A Lovász matrix for seven Pauli strings on three qubits

Each site has a spin ½ with Pauli matrices X, Y, Z, and a string is a product of these. Enclose the lowest eigenvalue E₀ of
  (a) H = −X₁ + 2Z₁ − Y₁ − 3X₁X₃ − Z₁Z₃ − X₂Y₃ − Z₁Y₂Z₃
  (b) H = X₁ + Z₁ + Y₁ − X₁X₃ − Z₁Z₃ + X₂Y₃ − Z₁Y₂Z₃

Bounds are rounded outwards (lower ones down, upper ones up). Percentages come from the rounded numbers as printed.

(a) These terms anticommute:
  X₁ with Z₁, Y₁, Z₁Z₃, Z₁Y₂Z₃
  Z₁ with Y₁, X₁X₃
  Y₁ with X₁X₃, Z₁Z₃, Z₁Y₂Z₃
  X₁X₃ with X₂Y₃
  Z₁Z₃ with X₂Y₃
On any set of mutually anticommuting strings P, Σ⟨P⟩² ≤ 1, because the operator Σ⟨P⟩P has the mean Σ⟨P⟩² and squares to that same number. These inequalities can be added with weights. The weighted sets
  10 × {Z₁, Y₁, X₁X₃}
  1 × {X₁, Y₁, Z₁Z₃}
  4 × {X₁, Y₁, Z₁Y₂Z₃}
  2 × {X₁X₃, X₂Y₃}
  3 × {Z₁Z₃, X₂Y₃}
add up to 5⟨X₁⟩² + 10⟨Z₁⟩² + 15⟨Y₁⟩² + 12⟨X₁X₃⟩² + 4⟨Z₁Z₃⟩² + 5⟨X₂Y₃⟩² + 4⟨Z₁Y₂Z₃⟩² ≤ 20. By Cauchy–Schwarz, with each squared coupling divided by its coefficient in that sum,
  ⟨H⟩² ≤ 20·(1/5 + 4/10 + 1/15 + 9/12 + 1/4 + 1/5 + 1/4) = 127/3,
so E₀ ≥ −6.5065.

The strings Z₁, X₁, Z₁Z₃, X₂Y₃, X₁X₃ form an odd cycle in which only neighbours anticommute, so such sets need not be optimal. Write H = Σ hₖPₖ, in the order of H's terms. For a real symmetric N ⪰ 0, the operator Σ NₖₗPₖPₗ is a sum of squares, and the entries of anticommuting pairs drop out of it. With Nₖₗ = −5hₖhₗ for commuting pairs, take N =
  [11, 5, 2, −15, 4, −5, 11]
  [5, 18, −3, −17, 10, 10, 10]
  [2, −3, 2, 0, −3, −5, 2]
  [−15, −17, 0, 29, −15, −2, −15]
  [4, 10, −3, −15, 21, 9, −5]
  [−5, 10, −5, −2, 9, 14, −5]
  [11, 10, 2, −15, −5, −5, 23]
It is positive semidefinite, since
  xᵀNx = (1/2)(2x₁ − 3x₂ + 2x₃ − 3x₅ − 5x₆ + 2x₇)² + (1/6)(5x₂ − 4x₄ + 3x₅ + 3x₆)² + (1/9)(9x₁ + 8x₂ − 15x₄ + 7x₅ + 9x₇)² + (1/12)(−x₂ + 4x₄ − 4x₅)² + (1/12)(5x₂ − 9x₅ + 12x₇)² + (1/72)(2x₂ + 7x₅)² + (19/24)x₅².
All cross terms cancel in 5H² + Σ NₖₗPₖPₗ = 5·18 + 118. So H² ≤ 208/5 and E₀ ≥ −4√65/5 ≥ −6.4499.

For an upper bound, take the state (unnormalized, with Z = 1 on ↑):
  4|↑↑↑⟩ + (1 − i)|↑↑↓⟩ + (−1 + 3i)|↑↓↑⟩ + (1 + i)|↑↓↓⟩ + 3|↓↑↑⟩ + 7|↓↑↓⟩ − i|↓↓↑⟩ + (−1 + 7i)|↓↓↓⟩ on sites 1, 2 and 3, with ⟨X₁⟩ = 44/139, ⟨Y₁⟩ = 32/139, ⟨Z₁⟩ = −79/139, ⟨X₁X₃⟩ = 104/139, ⟨Z₁Z₃⟩ = 111/139, ⟨X₂Y₃⟩ = 60/139, ⟨Z₁Y₂Z₃⟩ = 124/139
This gives ⟨H⟩ = −44/139 + 2·(−79/139) − 32/139 − 3·(104/139) − 111/139 − 60/139 − 124/139 = −841/139 ≤ −6.0503.

Hence −6.4499 ≤ E₀ ≤ −6.0503, a gap of 6.6% of the trial energy's depth below the spectrum's mean (at 0). Numerically (uncertified) E₀ ≈ −6.1067, so the lower bound has 86% of the slack.

(b) The weighted sets
  1 × {Z₁, Y₁, X₁X₃}
  1 × {X₁, Y₁, Z₁Y₂Z₃}
  1 × {Z₁Z₃, X₂Y₃}
add up to ⟨X₁⟩² + ⟨Z₁⟩² + 2⟨Y₁⟩² + ⟨X₁X₃⟩² + ⟨Z₁Z₃⟩² + ⟨X₂Y₃⟩² + ⟨Z₁Y₂Z₃⟩² ≤ 3. By Cauchy–Schwarz,
  ⟨H⟩² ≤ 3·(1 + 1 + 1/2 + 1 + 1 + 1 + 1) = 39/2,
so E₀ ≥ −√78/2 ≥ −4.4159.

With Nₖₗ = −4hₖhₗ for commuting pairs, take N =
  [5, −1, 2, 4, 1, −4, −4]
  [−1, 8, 2, −5, 4, −4, 4]
  [2, 2, 2, 0, 3, −4, −2]
  [4, −5, 0, 7, −4, 0, −4]
  [1, 4, 3, −4, 9, −6, −4]
  [−4, −4, −4, 0, −6, 8, 4]
  [−4, 4, −2, −4, −4, 4, 10]
It is positive semidefinite, since
  xᵀNx = (1/7)(4x₁ − 5x₂ + 7x₄ − 4x₅ − 4x₇)² + (1/2)(2x₁ + 2x₂ + 2x₃ + 3x₅ − 4x₆ − 2x₇)² + (1/35)(5x₁ − x₂ + 2x₅ + 2x₇)² + (1/60)(12x₂ − 9x₅ + 16x₇)² + (1/12)(3x₅ − 4x₇)².
All cross terms cancel in 4H² + Σ NₖₗPₖPₗ = 4·7 + 49. So H² ≤ 77/4 and E₀ ≥ −√77/2 ≥ −4.3875.

For an upper bound, take the state:
  (3 − i)|↑↑↑⟩ + (−1 + i)|↑↑↓⟩ + (−1 + 2i)|↑↓↑⟩ + (−1 − i)|↑↓↓⟩ − 3|↓↑↑⟩ + 6|↓↑↓⟩ + 2i|↓↓↑⟩ + (−1 + 6i)|↓↓↓⟩ on sites 1, 2 and 3, with ⟨X₁⟩ = −32/105, ⟨Y₁⟩ = −12/35, ⟨Z₁⟩ = −67/105, ⟨X₁X₃⟩ = 64/105, ⟨Z₁Z₃⟩ = 71/105, ⟨X₂Y₃⟩ = −22/35, ⟨Z₁Y₂Z₃⟩ = 6/7
This gives ⟨H⟩ = −32/105 − 67/105 − 12/35 − 64/105 − 71/105 − 22/35 − 6/7 = −142/35 ≤ −4.0571.

Hence −4.3875 ≤ E₀ ≤ −4.0571, a gap of 8.1% of the trial energy's depth below the spectrum's mean (at 0). Numerically E₀ ≈ −4.0962, so the lower bound has 88% of the slack.